Certifying the spin gap of a Möbius ladder with 5 rungs in the Hubbard model

The 10 sites have one orbital each, and the 15 bonds are 1–2–…–10, 1–6, 1–10, 2–7, 3–8, 4–9 and 5–10. The Hamiltonian is H = −t Σ hᵢⱼ + U Σ nᵢ↑nᵢ↓, where hᵢⱼ = Σσ (c†ᵢσ cⱼσ + h.c.) hops along a bond. Here t = 1 and U = 2, so energies are in units of t.

For nine electrons in this finite lattice model, E(S) is the lowest energy with total spin S. Which spin lies lowest, and by how much?

Bounds are rounded outwards (lower ones down, upper ones up). Gaps and percentages come from the rounded numbers.

The one-electron levels are ±3, ±1.618 (twice) and ±0.618 (twice), so nine free electrons leave an open shell, with three in the two orbitals at −0.618. The table has the first four of the five possible spins.

S | multiplets | free electrons | E(S) ≤ (Lanczos vector)
1/2 | 27,720 | −14.33 | −10.879
3/2 | 19,800 | −13.09 | −9.950
5/2 | 4,950 | −10.85 | −8.408
7/2 | 440 | −7.62 | −6.162

The trial states suggest Δ = E(3/2) − E(1/2) ≈ 0.929, but a positive lower bound on Δ needs a lower bound on E(3/2) above −10.879. We minimize ⟨H⟩ over moments for which ⟨A†B⟩ is a positive semidefinite matrix, and verify the dual solution in interval arithmetic. The sector enters as ⟨A†Z⟩ = 0 for Z = Σnᵢ − 9 and the total Sᶻ − S and S⁺, which annihilate a multiplet's top state. Moments are averaged over the 20 permutations of the sites that preserve H. Rung 0 draws A and B from 1, cᵢσ, nᵢ, nᵢ↑nᵢ↓, cᵢ↑cᵢ↓ and the spins Sᵢ, and each later rung adds a family, all together with adjoints, spin-rotated images and i ↔ j.

rung | added | moments | seconds | E(1/2) ≥ | E(3/2) ≥ | Δ ≥ | Δ ≤
0 | – | 53 and 53 | 0.1 | −14.327 | −13.091 | −2.212 | 4.377
1 | nᵢ↓cᵢ↑ on the 10 sites | 73 and 73 | 0.1 | −11.603 | −10.696 | 0.183 | 1.653
2 | Sᶻᵢcⱼ↑ + S⁻ᵢcⱼ↓ on the 15 bonds | 179 and 179 | 0.5 | −11.252 | −10.369 | 0.510 | 1.302
3 | Sᶻᵢcₖ↑ + S⁻ᵢcₖ↓ on the 20 pairs i, k two bonds apart | 439 and 439 | 2.6 | −11.123 | −10.271 | 0.608 | 1.173
4 | c†ⱼ↓cᵢ↑cᵢ↓ on the 15 bonds | 681 and 681 | 4.6 | −11.103 | −10.244 | 0.635 | 1.153
5 | c†ᵢσ cⱼσ′ and cᵢσ cⱼσ′ on the 15 bonds | 811 and 811 | 6.8 | −11.077 | −10.207 | 0.672 | 1.127
6 | nᵢcⱼ↑ on the 15 bonds | 1100 and 1100 | 15 | −11.043 | −10.179 | 0.700 | 1.093

Rung 1 is the first to prove Δ > 0, and the last bracket is 42% as wide as the expected gap. For the other spins, rung 1 without the condition on S⁺ gives E(S) ≥ −9.027 for all S ≥ 5/2. So the ground state is a doublet, and these bounds put every other spin at least 0.700 higher. The differences of each rung's two lower bounds, 0.907, 0.883, 0.852, 0.859, 0.870 and 0.864 from rung 1 on, are only estimates. At rung 6, a rotation-invariant mixture with only ⟨S²⟩ ≥ 15/4 has 520 moments and gives E(3/2) ≥ −11.077, a loss of 0.898. Keeping Sᶻ = 3/2 but dropping the condition on S⁺ gives −10.181, a loss of 0.002.

Some uncertified moments at rung 6, beside the symmetry-averaged trial states', are:

moment | S = 1/2, optimum | S = 1/2, trial | S = 3/2, optimum | S = 3/2, trial
⟨Sᶻ₁⟩ | 0.050 | 0.050 | 0.150 | 0.150
⟨h₁₂⟩ | 1.056 | 1.079 | 0.800 | 0.786
⟨h₁₆⟩ | 0.620 | 0.599 | 0.895 | 0.950
electrons per orbital at −3.000 | 1.976 | 1.972 | 1.972 | 1.971
electrons per orbital at −1.618 | 1.934 | 1.954 | 1.871 | 1.943
electrons per orbital at −0.618 | 1.432 | 1.455 | 1.079 | 1.009
electrons per orbital at 0.618 | 0.103 | 0.060 | 0.513 | 0.509
electrons per orbital at 1.618 | 0.032 | 0.035 | 0.043 | 0.042

For other values of U the first rungs give these lower bounds on Δ.

U | E(1/2) ≤ | E(3/2) ≤ | difference | rung 1 | rung 2 | rung 3 | rung 4 | rung 5 | rung 6
−8 | −37.967 | −32.479 | 5.488 | 3.417 | 3.739 | 3.847 | 3.992 | 4.286 | 4.609
−2 | −18.879 | −17.104 | 1.775 | 1.105 | 1.199 | 1.287 | 1.363 | 1.459 | 1.562
1 | −12.465 | −11.403 | 1.062 | 0.761 | 0.896 | 0.949 | 0.963 | 0.982 | 0.996
4 | −8.478 | −7.763 | 0.715 | −0.849 | −0.148 | 0.003 | 0.040 | 0.086 | 0.132
8 | −5.967 | −5.531 | 0.436 | −1.884 | −0.834 | −0.636 | −0.595 | −0.530 | −0.434
16 | −4.313 | −4.082 | 0.231 | −2.280 | −1.117 | −0.888 | −0.821 | −0.785 | −0.605